Is there a gap in a qubit chain with the moves 001 ↔ 010 ↔ 100 and 101 ↔ 110?

Each site of an infinite chain has the states |0⟩, |1⟩, and H = Σhᵢ, where hᵢ acts on 3 consecutive sites as P₁ + P₂ + P₃, with orthogonal projectors on
P₁: 3|001⟩ − |010⟩ − |100⟩
P₂: |101⟩ − 3|110⟩
P₃: |011⟩
Bound Δ, the infimum of the positive spectrum over all finite defects and domain walls between zero-energy states.

All bounds are rounded outwards (lower ones down, upper ones up). The percentage width comes from the printed bounds, as does the percentage after “at least”, which is rounded down.

The moves conserve the count N(1). Up to period 3, the repeating patterns on which no term acts are 0 and 1.

Upper bounds. H maps a finite defect in such patterns only to other shapes and positions of it, and any positive level among these is at least Δ (z is the Bloch phase per step, tried at ±1). A search of hundreds of defects for low levels gave these examples:
- …111 0 111… only hops, in steps of 1. On it 10H = 20 − 3z − 3z⁻¹. At z = 1 this is 7/5.
- …000 1 000… only hops, in steps of 1. On it 11H = 11 − 2z − 2z⁻¹ − 3z² − 3z⁻². At z = 1 this is 1/11.

On 4 sites, h₁+h₂ splits the strings on which it acts into connected classes:
0001 0010 0100 1000: [[9,−3,−3,0], [−3,10,−2,−3], [−3,−2,2,1], [0,−3,1,1]]/11, eigenvalues 0 (×2), 9/11, 13/11
0011 0101 0110 1001 1010 1100: [[200,−30,0,−30,0,0], [−30,21,−33,10,0,0], [0,−33,209,0,0,0], [−30,10,0,100,−30,−30], [0,0,0,−30,21,−23], [0,0,0,−30,−23,109]]/110, characteristic polynomial 3025x⁶ − 18150x⁵ + 39815x⁴ − 38260x³ + 14635x² − 1150x + 4, eigenvalues 0.00365, 0.0988, 0.818, 1.18, …
0111: 1
1011 1101 1110: [[11,−3,0], [−3,10,−3], [0,−3,9]]/10, characteristic polynomial (x − 1)(100x² − 200x + 81), eigenvalues (10 − √19)/10, 1, (10 + √19)/10

On 5 sites, h₁+h₂+h₃ has these classes:
00001 00010 00100 01000 10000: [[9,−3,−3,0,0], [−3,10,−2,−3,0], [−3,−2,11,−2,−3], [0,−3,−2,2,1], [0,0,−3,1,1]]/11, characteristic polynomial x²(11x − 14)(121x² − 209x + 80), eigenvalues 0 (×2), (19 − √41)/22, (19 + √41)/22, 14/11
the 10 strings connected to 00011: eigenvalues 0.00317, 0.101, 0.643, 0.846, …
the 10 strings connected to 00111: eigenvalues 0.144, 0.691, 1, 1.20, …
01111: 1
10111 11011 11101 11110: [[11,−3,0,0], [−3,20,−3,0], [0,−3,10,−3], [0,0,−3,9]]/10, characteristic polynomial (x − 1)(50x³ − 200x² + 236x − 81), eigenvalues 0.612, 1, 1.22, 2.17

Lower bounds. Let εₘ be the least nonzero level of m consecutive terms with open ends. Terms more than 2 apart commute, so their products are ≥ 0, and ‖h‖ ≤ 1. Squaring the block and adding its translates, as Knabe did, then gives Δ ≥ (mεₘ − 2²)/(m − 2), which no length below makes positive. More flexibly, a semidefinite program makes Σᵢⱼhᵢhⱼ/(m − |i − j|) − γΣhᵢ/m + Y⊗1 − 1⊗Y ≥ 0 on the block, where Y acts on the excited states of m − 1 terms, within each class of strings that they connect. Over all translates Y cancels and only distant products are missing, so H² ≥ γH and Δ ≥ γ.
m | largest matrix | εₘ ≥ | in the class of | unknowns in Y | γ | seconds
3 | 10 | 0.00316 | 00011 | 31 | 0.0909090 | 0.04
4 | 20 | 0.00309 | 000011 | – | not run | <0.01
5 | 35 | 0.00296 | 0000011 | – | not run | <0.01
6 | 70 | 0.00290 | 00000011 | – | not run | 0.02
7 | 126 | 0.00287 | 000000011 | – | not run | 0.03
8 | 252 | 0.00284 | 0000000011 | – | not run | 0.1

What mattered at m = 3. Each version of that inequality is limited by a worst block state (uncertified), whose products at distance 0, 1, … add up to about the best γ, in units of its energy. With Y = 0 it has 47, 39, 14% of its energy on successive terms, whereas Y forces equal shares.
version | % of its energy in the leading parts of h | products by distance | γ
Y = 0 | P₃: 44, P₁: 38, P₂: 18 | 1.000, −0.965, −0.707 | none
full | P₁: 100 | 1.0000, −0.3636, −0.5455 | 0.0909090

So 0.0909090 ≤ Δ ≤ 1/11, a width of under 0.001% of the upper bound. The level ε₈ ≤ 0.00285, with 44, 52, 2, 2, <1, <1, ≈0, ≈0% of its energy on successive terms, lies at least 96% below Δ: the ends put it inside the bulk gap.